Replacing the long-range repulsion in the anion of 1,4-dihydropyrazine by a short-range lower bound

The neutral parent is C₄H₆N₂, with the SMILES C1=CNC=CN1. Its six heavy atoms, numbered in that order, have one π orbital each, and the six bonds are 1–2–3–4–5–6 and 1–6. The Hamiltonian is H = −t Σ hᵢⱼ + Σ εᵢnᵢ + U Σ nᵢ↑nᵢ↓ + Σ Vᵢⱼ(nᵢ − zᵢ)(nⱼ − zⱼ), where hᵢⱼ = Σσ (c†ᵢσ cⱼσ + h.c.) hops along a bond. Here t = 2.4 eV and U = 11.26 eV. The site energy εᵢ is −10 eV on nitrogens 3 and 6, and 0 elsewhere. The core charge zᵢ is 2 on atoms 3 and 6, and 1 elsewhere. The geometry is idealized as flat, with bonds of 1.4 Å and regular rings. The last sum has each pair of atoms once. At r Å apart, Vᵢⱼ is Ohno's form U/√(1 + (Ur/14.4)²) rounded to 0.01 eV, which at the shortest distances gives 7.59 eV at 1.40 Å, 5.25 eV at 2.425 Å and 4.68 eV at 2.80 Å.

E₀ is the lowest energy of this finite Pariser–Parr–Pople model with nine π electrons. How much of the repulsion can a short-range model keep, while staying below it as an operator?

Bounds are rounded outwards (lower ones down, upper ones up), and the uniform repulsion W is rounded down. Errors come from the printed numbers.

Up to one-body terms the repulsion is ½Σᵢⱼ Vᵢⱼnᵢnⱼ, with Vᵢᵢ = U. Its rows for inequivalent atoms are:
atom 1: 11.26, 7.59, 5.25, 4.68, 5.25, 7.59
atom 3: 5.25, 7.59, 11.26, 7.59, 5.25, 4.68

Put xᵢ = nᵢ − ρᵢ, with ρ = (1.38, 1.38, 1.74, 1.38, 1.38, 1.74) rounded from the symmetry-averaged density of H's numerical ground state, so that Σxᵢ = 0; all eigenvalues below are on such neutral vectors. If V − W is positive semidefinite on them, dropping ½x·(V − W)x can only lower the energy. This is Onsager's argument, and it leaves the repulsion W and a one-body potential. The simpler model's ground state, tried in the full H, also gives an upper bound. A uniform on-site W can be as large as V's least eigenvalue, 1.900 eV, whose charge pattern is (0.41, −0.41, 0.41, −0.41, 0.41, −0.41). With W = 1.9 eV, the dropped term's mean in H's numerical ground state is spread over V's eigenvectors as follows.

eigenvalue v | ⟨x²⟩ along it | ½(v − 1.9)⟨x²⟩
1.900 | 0.4930 | 0.000
3.100 (2 modes together) | 0.8142 | 0.489
8.920 (2 modes together) | 0.4183 | 1.468

A small semidefinite program then chooses, for each of two ranges, a W that is positive semidefinite on neutral vectors and makes that mean nearly least, and V − W ⪰ 0 is checked exactly after rounding. The table has one entry of each symmetry class where some W isn't 0.

atom or pair | V | W on-site | W up to one bond
1 | 11.26 | 2.39 | 6.01
3 | 11.26 | 0.63 | 6.01
1–2 | 7.59 | 0 | 2.91
1–6 | 7.59 | 0 | 2.91

Each interacting model's energy is certified by Cholesky factorization in every spin sector, in about 0.01 s. The best determinant found gives −15.486 eV, which is 0.536 eV above the last row's upper bound. Errors are measured from that bound, as shares of this correlation energy.

W | largest eigenvalue of V − W | dropped term's mean in H's state | Σ⟨nᵢ↑nᵢ↓⟩ in the simpler model | E₀ ≥ | E₀ ≤ | lower bound's error
none (Hartree) | 8.92 | 3.596 | 3.35 | −20.116 | −15.340 | 764%
uniform on-site | 7.02 | 1.957 | 3.28 | −18.235 | −15.698 | 413%
on-site | 7.79 | 1.894 | 3.27 | −18.181 | −15.644 | 403%
up to one bond | 1.71 | 0.421 | 3.20 | −16.462 | −16.004 | 82%
all of V | 0.00 | 0.000 | 3.20 | −16.023 | −16.022 | –

Cutting V off in the fluctuations x, while keeping the one-body potential, isn't safe. Taking U alone or U and the bonds' Vᵢⱼ as W leaves least eigenvalues of −9.36 and −9.93 eV in V − W, and gives energies of about −10.584 and −15.980 eV, both above E₀.